Casimir bounds for a Heisenberg magnet on the infinite edge-decorated honeycomb lattice

Site i has spin sᵢ and spin vector Sᵢ (ħ = 1), for which its name also stands. Letters name the sites of a cell, subscripts give the cell's coordinates, and H is the sum of h over all translations. Enclose the ground-state energy per cell, e₀, for
  (a) h = 4a₀₀·c₀₀ + 4a₀₀·d₀₀ + 4a₀₀·f₀₀ + b₀₀·c₀₀ + b₀₀·d₁₀ + b₀₀·f₀₁, with spin 1 on sites a, c, d and f; 3/2 on site b
  (b) h = 3a₀₀·c₀₀ + 3a₀₀·d₀₀ + 3a₀₀·f₀₀ + b₀₀·c₀₀ + b₀₀·d₁₀ + b₀₀·f₀₁, with spin 2 on site a; 1 on sites b, c, d and f
  (c) h = a₀₀·c₀₀ + a₀₀·d₀₀ + a₀₀·f₀₀ + 2b₀₀·c₀₀ + 2b₀₀·d₁₀ + 2b₀₀·f₀₁, with spin 1/2 on sites a, c, d and f; 3/2 on site b
  (d) h = 2a₀₀·c₀₀ + 2a₀₀·d₀₀ + 2a₀₀·f₀₀ + 3b₀₀·c₀₀ + 3b₀₀·d₁₀ + 3b₀₀·f₀₁, with all spins 1/2

(a) Giving each term its own lowest eigenvalue, e₀ ≥ −63/2. Larger blocks can do better, and the addition of angular momenta solves some of them. Translates of a term count as the same term.

If the spins of two groups of sites add up to p ≥ q, the scalar product of their spin vectors is at least −q(p + 1). Allowing stars (a site with some of its neighbours), write h as the sum of the left sides in
  4a₀₀·(c₀₀ + d₀₀ + f₀₀) ≥ −4·1·4 = −16
  b₀₀·(c₀₀ + d₁₀ + f₀₁) ≥ −(3/2)·4 = −6
So e₀ ≥ −22.

For an upper bound, take the state, repeated in every cell, with
  c₀₀ + d₀₀ + f₀₀ (spin 3) and a₀₀ coupled to spin 2 up, with scalar product −4 and ⟨a₀₀ᶻ⟩ = −2/3, ⟨c₀₀ᶻ⟩ = ⟨d₀₀ᶻ⟩ = ⟨f₀₀ᶻ⟩ = 8/9
  b₀₀ᶻ = −3/2
In a group of sites at its largest spin p, Sᵢ acts as sᵢ/p times the group's spin, and an inner bond gives sᵢsⱼ. The moments follow from a rule: if spins p and q are coupled to total spin S with Sᶻ = S, the first has the mean z component [S(S+1) + p(p+1) − q(q+1)]/(2S + 2). A bond between separate factors of the state gives ⟨Sᵢᶻ⟩⟨Sⱼᶻ⟩. This gives ⟨h⟩ = 4·(−4/3) + 4·(−4/3) + 4·(−4/3) + (−3/2)·(8/9) + (−3/2)·(8/9) + (−3/2)·(8/9) = −20.

Hence −22 ≤ e₀ ≤ −20, a gap of 10% of the trial energy's depth below the spectrum's mean (at 0).

(b) Term by term, e₀ ≥ −33.

Allowing stars, write h as the sum of the left sides in
  3a₀₀·(c₀₀ + d₀₀ + f₀₀) ≥ −3·2·4 = −24
  b₀₀·(c₀₀ + d₁₀ + f₀₁) ≥ −1·4 = −4
So e₀ ≥ −28.

For an upper bound, take the state, repeated in every cell, with
  c₀₀ + d₀₀ + f₀₀ (spin 3) and a₀₀ coupled to spin 1 up, with scalar product −8 and ⟨a₀₀ᶻ⟩ = −1, ⟨c₀₀ᶻ⟩ = ⟨d₀₀ᶻ⟩ = ⟨f₀₀ᶻ⟩ = 2/3
  b₀₀ᶻ = −1
This gives ⟨h⟩ = 3·(−8/3) + 3·(−8/3) + 3·(−8/3) + (−1)·(2/3) + (−1)·(2/3) + (−1)·(2/3) = −26.

Hence −28 ≤ e₀ ≤ −26, a gap of 7.7% of the trial energy's depth below the spectrum's mean (at 0).

(c) Term by term, e₀ ≥ −39/4.

Allowing stars, write h as the sum of the left sides in
  b₀₀·(c₀₀ + d₁₀ + f₀₁) ≥ −(3/2)·(5/2) = −15/4
  c₀₀·(a₀₀ + b₀₀) ≥ −(1/2)·3 = −3/2
  d₁₀·(b₀₀ + a₁₀) ≥ −3/2
  f₀₁·(b₀₀ + a₀₁) ≥ −3/2
The shared terms add up: 1 + 1 = 2 for b₀₀·c₀₀, b₀₀·d₁₀, b₀₀·f₀₁. So e₀ ≥ −33/4 = −8.25.

For an upper bound, take the state, repeated in every cell, with
  c₀₀ + d₁₀ + f₀₁ (spin 3/2) and b₀₀ coupled to spin 0, with scalar product −15/4
  a₀₀ᶻ = 1/2
This gives ⟨h⟩ = 2·(−5/4) + 2·(−5/4) + 2·(−5/4) = −15/2 = −7.5.

Hence −8.25 ≤ e₀ ≤ −7.5, a gap of 10% of the trial energy's depth below the spectrum's mean (at 0).

(d) Term by term, e₀ ≥ −45/4.

Allowing stars, write h as the sum of the left sides in
  2a₀₀·(c₀₀ + d₀₀ + f₀₀) ≥ −2·(1/2)·(5/2) = −5/2
  3b₀₀·(c₀₀ + d₁₀ + f₀₁) ≥ −3·(1/2)·(5/2) = −15/4
So e₀ ≥ −25/4 = −6.25.

For an upper bound, take the state, repeated in every cell, with
  c₀₀ + d₁₀ + f₀₁ (spin 3/2) and b₀₀ coupled to spin 1 up, with scalar product −5/4 and ⟨b₀₀ᶻ⟩ = −1/4, ⟨c₀₀ᶻ⟩ = ⟨d₁₀ᶻ⟩ = ⟨f₀₁ᶻ⟩ = 5/12
  a₀₀ᶻ = −1/2
This gives ⟨h⟩ = 2·(−1/2)·(5/12) + 2·(−1/2)·(5/12) + 2·(−1/2)·(5/12) + 3·(−5/12) + 3·(−5/12) + 3·(−5/12) = −5.

Hence −6.25 ≤ e₀ ≤ −5, a gap of 25% of the trial energy's depth below the spectrum's mean (at 0).